TM gap above band 8 of a rectangular photonic crystal of round rods, with plane group pg

Light in the plane of an infinite crystal obeys −∇²E = (2πν)² εE, for the field perpendicular to the plane, where ν is 1 over the vacuum wavelength. The cell is spanned by perpendicular vectors of lengths 1 and 0.8. With centres in fractional coordinates, ε = 16 in discs of radius 0.11 centred at (0.45, 0.05) and (0.55, 0.55); ε = 16 in discs of radius 0.05 centred at (0, 0) and (0, 1/2); and ε = 1 elsewhere. Bound max ν₈(k) and min ν₉(k) over the Brillouin zone.

Bounds, including that on |k|, are rounded outwards (lower ones down, upper ones up). So are the percentages that bound gap/midgap, which come from the printed bounds on ν.

Wave vectors are listed in the reciprocal basis, so exp(2πi G·r) is periodic for integers G = (h, j), and |G|² = h² + 1.5625j². The discs fill f = 2×π×0.11²/0.8 ≈ 0.09503 and 2×π×0.05²/0.8 ≈ 0.01963 of the cell. So ε has mean 2.720 and Fourier coefficients 15 × Σ f F S, where F = 2J₁(x)/x at x = 2π|G| × radius, and S is the mean of exp(−2πi G·r) over the centres. These are the first few, with each entry calculated from unrounded values:

G | G² | x | F | S | coefficient
(1, 0) | 1 | 0.69, 0.31 | 0.941, 0.988 | −0.951, 1 | −0.985
(0, 1) | 1.5625 | 0.86, 0.39 | 0.910, 0.981 | 0, 0 | 0
(1, 1) | 2.5625 | 1.11, 0.50 | 0.855, 0.969 | −0.095 − 0.294i, 0 | −0.116 − 0.358i
(2, 0) | 4 | 1.38, 0.63 | 0.779, 0.951 | 0.809, 1 | 1.179
(2, 1) | 5.5625 | 1.63, 0.74 | 0.703, 0.933 | 0.182 + 0.559i, 0 | 0.182 + 0.560i
(0, 2) | 6.25 | 1.73, 0.79 | 0.670, 0.925 | 0.809 − 0.588i, 1 | 1.046 − 0.562i
(1, 2) | 7.25 | 1.86, 0.85 | 0.625, 0.913 | −0.769 + 0.559i, 1 | −0.417 + 0.498i

Write [g] for a function's matrix in the kept plane waves. Ritz's method, with [ε], gives upper bounds. By Cauchy–Schwarz, multiplication by a positive g is at least the operator that is [1/g]⁻¹ on those waves and 0 on the rest. Apply that to g = c − ε, with a constant c > 16. The omitted waves then decouple and see ε = c. So replacing [ε] by c − [1/g]⁻¹ gives lower bounds, so long as each omitted wave has |k + G|² ≥ cν².

Symmetry and time reversal leave 1/4 of the zone, a quadrilateral with corners Γ = (0, 0), X = (1/2, 0), Y = (0, 1/2) and S = (1/2, 1/2). There |k| ≤ 0.8004, so c = (least omitted |G| − 0.8004)²/1.29², rounded down, serves up to ν = 1.29. Where a coarse search puts the edges:

waves | next G² | c | ν₈ at Γ | ν₉ at X | time
15 | 6.25 | 1.73 | ≤ 1.371, no lower bound | ≤ 1.299, no lower bound | 5 ms
47 | 18.0625 | 7.15 | ≤ 1.039, no lower bound | ≤ 1.092, no lower bound | 9 ms
133 | 55.0625 | 26.3 | [0.887, 0.929] | [1.049, 1.068] | 86 ms
353 | 140.5625 | 73.4 | [0.9184, 0.9249] | [1.0629, 1.0650] | 1.2 s

With 353 waves, the symmetry points and corners have:

k | vacuum ν² | ν₈ | ν₉
Γ | 0, 1 (×2), 25/16 (×2), 41/16 (×4) | [0.918, 0.925] | [1.140, 1.146]
X | 1/4 (×2), 29/16 (×4), 9/4 (×2), 61/16 (×4) | [0.917, 0.925] | [1.062, 1.065]
Y | 0.39 (×2), 1.39 (×4), 3.52 (×2), 4.39 (×4) | [0.869, 0.877] | [1.203, 1.209]
S | 0.64 (×4), 2.64 (×4), 3.77 (×4) | [0.870, 0.877] | [1.187, 1.193]

The quadratic form is convex in k. So on a triangle, the top Ritz value in the centre's eight lowest states is greatest at a corner, and bounds ν₈ from above. Five triangles give ν₈ ≤ 0.9495:

corners | its ν there
Γ, (0, 1/4), (1/4, 1/4) | 0.9379, 0.9151, 0.9159
Γ, X, (1/4, 1/4) | 0.9340, 0.9323, 0.9219
(0, 1/4), Y, (1/4, 1/4) | 0.9148, 0.8876, 0.9150
(1/4, 1/4), Y, S | 0.9179, 0.8893, 0.8949
(1/4, 1/4), X, S | 0.9131, 0.9495, 0.8956

For ν₉, take the lower-bound form, replace it by its tangent in k at the centre, and add a large penalty, of rank eight, on its own eight lowest states there. The least eigenvalue is then at most ν₉², and concave in k, so it's least at a corner. Five triangles give ν₉ ≥ 1.0364:

corners | its ν there
Γ, Y, S | 1.0760, 1.1751, 1.1109
Γ, (1/4, 0), (1/4, 1/4) | 1.1299, 1.0892, 1.1084
(1/4, 0), X, (1/4, 1/4) | 1.0870, 1.0364, 1.1101
(1/4, 1/4), X, (1/2, 1/4) | 1.1085, 1.0382, 1.0934
(1/4, 1/4), (1/2, 1/4), S | 1.1058, 1.0950, 1.1696

Now bisect the worst cell repeatedly, each half keeping its parent's bound if that is better.

triangles | max ν₈ ≤ | min ν₉ ≥ | gap/midgap ≥ | time
2 + 2 | 0.9669 | 1.0242 | 5.7% | 0.8 s
5 + 5 | 0.9495 | 1.0364 | 8.7% | 2.3 s
20 + 20 | 0.9268 | 1.0627 | 13.6% | 11 s
80 + 20 | 0.9249 | 1.0627 | 13.8% | 19 s

So 0.9249 < ν < 1.0627 has no TM mode. Conversely ν₈ ≥ 0.9184 at Γ and ν₉ ≤ 1.0650 at X, which encloses both edges and limits the ratio to 14.8%. Before rounding, the cutoff's uncertainty in those two levels makes up nearly all of the enclosures' combined width. Those two Ritz states hold 95% and 32% of their electric energy where ε = 16.

With 147 waves and other sizes:

radius | max ν₈ | min ν₉
0.095, 0.035 | [0.939, 1.046] | [1.063, 1.082]
0.105, 0.045 | [0.873, 0.963] | [1.042, 1.074]
0.115, 0.055 | [0.823, 0.896] | [1.008, 1.057]
0.125, 0.065 | [0.784, 0.842] | [0.963, 1.027]

Raising ε anywhere lowers every frequency, so 0.963 < ν < 1.008 stays free of TM modes even if each radius errs independently by up to 0.005.